How much charge puts ClC²²⁺'s 5gγ level at −8?

An electron in ℝ³ has H = −½Δ − λ(17/r_A + 6/r_B) in atomic units, with A and B fixed 0.25 apart. 5gγ is the lowest level with axial angular momentum 4. We enclose the coupling λ at which its energy is −8.

Bounds are rounded outwards (lower ones down, upper ones up), and the denominator ⟨P·WP⟩ is rounded down. Gaps come from the printed bounds.

Put ξ = (r_A+r_B)/0.25, η = (r_B−r_A)/0.25 and ψ = (x+iy)⁴e^(−0.5ξ)P(ξ,η), with AB along z. Times 2r_Ar_B, the equation becomes LP = λWP, with W = 5.75ξ + 2.75η ≥ 3 and
LP = −(ξ²−1)(P_ξξ − P_ξ) − 10ξ(P_ξ − 0.5P) − (1−η²)(P_ηη − 0.25P) + 10ηP_η.
L is symmetric for the weight [(ξ²−1)(1−η²)]⁴e^(−ξ), under which ξ and η are independent, with ⟨ξ⟩ = 2431/266, ⟨ξ²⟩ = 12288/133, ⟨η²⟩ = 1/11, ⟨η⁴⟩ = 3/143, ⟨η⁶⟩ = 1/143 and ⟨η⁸⟩ = 7/2431.

λ is the lowest eigenvalue of this problem, and Temple's bound needs a floor ρ under the second. The values of 1/λ are the eigenvalues of the attraction relative to −½Δ + 8. For one charge Z they are (1/4)Z times 1/5 (once), 1/6, 1/7, …, from hydrogen's levels at m = 4. By Weyl's inequality, the sum's second is at most A's second plus B's first. So 1/λ₂ ≤ (17/4)(1/6) + (3/2)(1/5), and ρ = 120/121 will do. Adding the two top ones already gives λ ≥ 20/23.

L acts as
L(1) = 0.25 + 5ξ − 0.25η²,
L(η) = 10.25η + 5ξη − 0.25η³,
L(η²) = −2 + 22.25η² + 5ξη² − 0.25η⁴,
so P = 16 + 4η + η² has LP = 2 + 80ξ + 41η + 20ξη + 18.25η² + 5ξη² − η³ − 0.25η⁴ and WP = 92ξ + 44η + 23ξη + 11η² + 5.75ξη² + 2.75η³.
Then ⟨P·LP⟩/⟨P·WP⟩ ≈ 11972.25/13715.62, the mean, is between 0.87289 and 0.8729, so λ ≤ 0.8729. The residual f = LP − 0.87WP is
2 − 0.04ξ + 2.72η − 0.01ξη + 8.68η² − 0.0025ξη² − 3.3925η³ − 0.25η⁴.
Averaged over η, f² is about 9.052 − 0.2280ξ + 0.001627ξ², and its exact coefficients give ⟨f²⟩ ≤ 7.12. The variance is at most ⟨f²/W⟩/⟨P·WP⟩, and W ≥ 3 puts that under 7.12/(3×13715.62) ≤ 0.000174. Temple's bound, mean − variance/(ρ − mean), is λ ≥ 0.87289 − 0.000174/(120/121 − 0.8729) ≥ 0.8714.

Goerisch's device recovers what W ≥ 3 wastes: for any polynomial w, ⟨f²/W⟩ ≤ 2⟨fw⟩ − ⟨Ww²⟩ + ⟨(f−Ww)²⟩/3. From 2.38 at w = 0, the best w of degrees (0,1) in ξ and η gives 0.684 (λ ≥ 0.87247), (1,2) gives 0.209 (λ ≥ 0.87276), (1,4) gives 0.199 (λ ≥ 0.87276), (2,6) gives 0.165 (λ ≥ 0.87278) and (4,8) gives 0.155 (λ ≥ 0.87279).

At w = 0, dropping any term but the 16 from 16 + 4η + η² leaves [0.842, 0.874] without 4η and [0.8711, 0.8729] without η².

Lehmann's method maximizes Temple's bound over all P of given degrees in ξ and η, still with ρ = 120/121. The small w has the same degrees as P, and the large w, which the gap refers to, one more in ξ and two more in η. Each row raises whichever degree turns out to help more.
degrees | λ ≥ (small w) | λ ≥ (large w) | λ ≤ | gap/λ | time
(0,0) | 0.8453 | 0.8715 | 0.8739 | 0.27% | 1 ms
(0,1) | 0.872317 | 0.872823 | 0.872896 | 0.0084% | 2 ms
(1,1) | 0.872572 | 0.872851 | 0.872890 | 0.0045% | 4 ms
(1,2) | 0.8728542 | 0.8728740 | 0.8728816 | 0.00087% | 8 ms
(2,2) | 0.8728731 | 0.8728789 | 0.8728811 | 0.00025% | 20 ms
(3,2) | 0.87287714 | 0.87288024 | 0.87288103 | 9.1×10⁻⁵% | 30 ms
(4,2) | 0.87287820 | 0.87288063 | 0.87288101 | 4.4×10⁻⁵% | 50 ms
(4,3) | 0.87288046 | 0.87288076 | 0.87288099 | 2.6×10⁻⁵% | 80 ms
(5,3) | 0.872880790 | 0.872880895 | 0.872880981 | 9.9×10⁻⁶% | 0.1 s

By scaling, charges 17 and 6 at the distance 0.25λ have the energy (−8)/λ². By the virial theorem, distance times energy falls as they part, so ClC²²⁺ at 0.25 has 5gγ below (−8)/0.872881 ≤ −9.165.